Certified correlations of the spin-½ Heisenberg ladder with staggered dimerization

Each cell n ∈ ℤ has spins aₙ and bₙ of length ½ (ħ = 1), and

H = Σₙ [bₙ·aₙ₊₁ − 1.5 aₙ·bₙ₊₁ + 0.75 aₙ·bₙ].

Bound the mean of O = bₙ·aₙ₊₂, averaged over n, in every ground state, and then other correlations.

Bounds, including those on probabilities, are rounded outwards (lower ones down, upper ones up). Widths and probabilities come from the printed bounds.

The spectrum of O runs from −0.75 to 0.25. A matrix-product state of bond dimension χ = 48 has energy at most U = −0.9275 per cell. A ground state of H is a trial state for H + tΣₙO, so if that operator's energy is at least L(t), then t⟨O⟩ ≥ L(t) − U.

For t = 1, that operator is the sum of the translates of

K = 0.31 b₁·a₂ + 0.51 b₂·a₃ + 0.18 b₃·a₄ − 0.73 a₁·b₂ − 0.77 a₂·b₃ + 0.36 a₁·b₁ + 0.13 a₂·b₂ + 0.26 a₃·b₃ + 0.65 b₁·a₃ + 0.35 b₂·a₄.

The sectors of K begin at −1.136 for total spin ½, −1.134 for 3/2, −0.755 for 5/2 and 0.3125 for 7/2. So ⟨O⟩ ≥ (−1.136 + 0.9275)/1 ≥ −0.209.

For t = −1, take

K = 0.42 b₁·a₂ + 0.58 b₂·a₃ − 1.5 a₁·b₂ + 0.26 a₁·b₁ + 0.49 a₂·b₂ − b₁·a₃.

The sectors of K begin at −1.1205 for total spin ½, −0.833 for 3/2 and −0.1875 for 5/2. So ⟨O⟩ ≤ (−1.121 + 0.9275)/(−1) ≤ 0.194.

Averaged over translations, any state's density matrix on the consecutive sites a₁, b₁, a₂, b₂, a₃, b₃, a₄, b₄, a₅, b₅ (written a₁…b₅) has equal marginals on its first and last eight spins. Minimizing the energy over all such matrices, at round values of t picked with hindsight from the optimization below, gives:

t | L(t) | ⟨O⟩
−1 | −1.035 | ≤ 0.108
−0.5 | −0.956 | ≤ 0.057
−0.2 | −0.9389 | ≤ 0.057
0.2 | −0.9640 | ≥ −0.183
0.5 | −1.002 | ≥ −0.149
1 | −1.082 | ≥ −0.155

With t optimized for each side, and shown rounded, the interval closes as follows. Each row rests on separate certificates, which are not printed. Widths are fractions of the operator's spectral range.

best cluster tried of each length, by L(0) | L(0) | best t (lower, upper) | ⟨O⟩ | width | time
a₁…a₃ | −0.999 | 0.92, −0.75 | −0.246 to 0.187 | 43% | 0.04 s
a₁…b₃ | −0.991 | 0.87, −0.63 | −0.210 to 0.172 | 38% | 0.05 s
a₁…a₄ | −0.983 | 0.673, −0.70 | −0.155 to 0.132 | 29% | 0.07 s
a₁…b₄ | −0.983 | 0.555, −0.74 | −0.148 to 0.125 | 27% | 0.1 s
a₁…a₅ | −0.946 | 0.61, −0.33 | −0.148 to 0.057 | 21% | 0.2 s
a₁…b₅ | −0.944 | 0.60, −0.32 | −0.148 to 0.048 | 20% | 0.7 s

Without any U, a₁…b₅ allows −0.75 to 0.25; with U = −0.652 (χ = 1), −0.418 to 0.25; with U = −0.823 (χ = 2), −0.257 to 0.210; with U = −0.859 (χ = 4), −0.222 to 0.174; with U = −0.915 (χ = 8), −0.165 to 0.081.

The same method bounds other means. The last two columns, from the density matrix that gives L(0) and from the trial state, are uncertified.

operator | spectral range | proved on a₁…b₅ | width | at L(0) | trial state
bₙ·aₙ₊₁ | 1 | −0.688 to −0.550 | 14% | −0.634 | −0.632
aₙ·bₙ₊₁ | 1 | 0.114 to 0.213 | 9.9% | 0.157 | 0.158
aₙ·bₙ | 1 | −0.162 to −0.014 | 15% | −0.098 | −0.077
aₙ·aₙ₊₁ | 1 | −0.008 to 0.106 | 11% | 0.080 | 0.054
bₙ·aₙ₊₂ | 1 | −0.148 to 0.048 | 20% | −0.095 | −0.051
aₙ·aₙ₊₂ | 1 | −0.299 to −0.130 | 17% | −0.198 | −0.190
aₙ·bₙ₊₂ | 1 | −0.029 to 0.194 | 22% | 0.155 | 0.055
bₙ·aₙ₊₃ | 1 | 0.093 to 0.217 | 12% | 0.155 | 0.137
aₙ·aₙ₊₃ | 1 | −0.256 to 0.048 | 30% | −0.198 | −0.047

These averages over n have consequences. The spins bₙ and aₙ₊₁ are entangled for at least some n, as −0.55 < −0.25, the limit for separable states, and form a singlet with mean probability 80.0 to 93.8%. The signs of ⟨aₙ·aₙ₊₁⟩, ⟨bₙ·aₙ₊₂⟩, ⟨aₙ·bₙ₊₂⟩ and ⟨aₙ·aₙ₊₃⟩ stay open.